Ranking five arrangements of Li₂⁴⁺ beside a charge −1/2 at R = 0.6 bohr

Two electrons move in the continuum around fixed charges Z = 3, 3 and −1/2, with X negative. In atomic units Ĥ is the sum of h = −∇²/2 − ΣZ/r for each electron and the Coulomb energies among the electrons and among the centres. With R = 0.6, the shapes are:
(a) Li(1), X and Li(2) lie on a line in that order, with spacing R (D∞h)
(b) Li(1), Li(2) and X lie on a line in that order, with spacing R (C∞v)
(c) Li(1) and Li(2) are each a distance R from X, at an angle of 90° (C2v, in the yz plane)
(d) Li(1) and Li(2) are each a distance R from X, at an angle of 120° (C2v, in the yz plane)
(e) Li(1), Li(2) and X form an equilateral triangle of side R (C2v, in the yz plane)
How are their lowest singlets and triplets ordered?

Bounds are rounded outwards (lower ones down, upper ones up). Widths come from the printed bounds.

Each shape's own Coulomb energy, and certified bounds on its lowest one-electron levels, are:

shape | centres' energy | lower bounds on the levels of h
(a) | −2·(3/2)/0.6 + 9/1.2 = 2.5 | 1σg −6.640, 1σu −5.599, 1πu −2.795
(b) | −(3/2)/0.6 + 9/0.6 − (3/2)/1.2 = 11.25 | 1σ −9.832, 2σ −5.222, 1π −3.519
(c) | −2·(3/2)/0.6 + 9/0.8485 ≈ 5.607 | 1a₁ −8.008, 1b₂ −5.558, 1b₁ −3.142
(d) | −2·(3/2)/0.6 + 9/1.039 ≈ 3.66 | 1a₁ −7.179, 1b₂ −5.625, 1b₁ −2.946
(e) | −2·(3/2)/0.6 + 9/0.6 = 10 | 1a₁ −9.558, 1b₂ −5.213, 1b₁ −3.424

The electrons' repulsion is positive, so filling those levels gives a lower bound, called bare. Bazley's bound restores part of the repulsion, by the Cauchy–Schwarz inequality 1/r₁₂ ≥ (Q r₁₂ Q)⁻¹ on a set Q of orbital pairs. Correlated Gaussians give the upper bound. If that lies below Bazley's bound ρ on the next level of the same symmetry (or a later one, if several are treated together), their residual, weighted by the inverse kinetic energy, gives a third lower bound (Temple and Lehmann). The lowest singlet has no node and so is totally symmetric, while for other spins the lower bounds are taken over every symmetry and Gaussians are tried in the likeliest. The leading configurations' weights are uncertified. Energies below include the centres' own, unrounded. Each enclosure's width is divided by the difference between the table's highest and lowest upper bounds, and braces group overlapping enclosures.

singlet | lowest found | bare | Bazley | best enclosure | width
(a) | ¹Σg⁺ (1σg)² 94% | −10.780 | −9.609 | [−9.5570375, −9.5570067] | 0.00098%
(b) | ¹Σ⁺ (1σ)² 99% | −8.414 | −6.527 | [−6.4274232, −6.4274098] | 0.00043%
(c) | ¹A₁ (1a₁)² 98% | −10.410 | −8.902 | [−8.80967217, −8.80966359] | 0.00027%
(d) | ¹A₁ (1a₁)² 97% | −10.698 | −9.381 | [−9.3101964, −9.3101814] | 0.00048%
(e) | ¹A₁ (1a₁)² 99% | −9.116 | −7.283 | [−7.15488604, −7.15488098] | 0.00016%

So (a) < (d) < (c) < (e) < (b), with (a) the lowest of these by at least 0.2468103. Of 10 comparisons with the upper bounds, the bare bounds settle 5, Bazley's 10 and the best 10. Without the centres' energy the order is (b) < (e) < (c) < (d) < (a).

triplet | lowest found | bare | Bazley | best enclosure | width
(a) | ³Σu⁺ 1σg 1σu over 99% | −9.739 | −8.951 | [−8.9369469, −8.9369347] | 0.00019%
(b) | ³Σ⁺ 1σ 2σ 99% | −3.804 | −2.611 | [−2.591610, −2.591397] | 0.0034%
(c) | ³B₂ 1a₁ 1b₂ over 99% | −7.960 | −6.956 | [−6.9344451, −6.9344279] | 0.00027%
(d) | ³B₂ 1a₁ 1b₂ over 99% | −9.144 | −8.261 | [−8.24068078, −8.24067153] | 0.00015%
(e) | ³B₂ 1a₁ 1b₂ 99% | −4.771 | −3.605 | [−3.5825703, −3.5825339] | 0.00057%

So (a) < (d) < (c) < (e) < (b), with (a) the lowest of these by at least 0.69625392. Of 10 comparisons with the upper bounds, the bare bounds settle 8, Bazley's 10 and the best 10. Without the centres' energy the order is (b) < (e) < (c) < (d) < (a).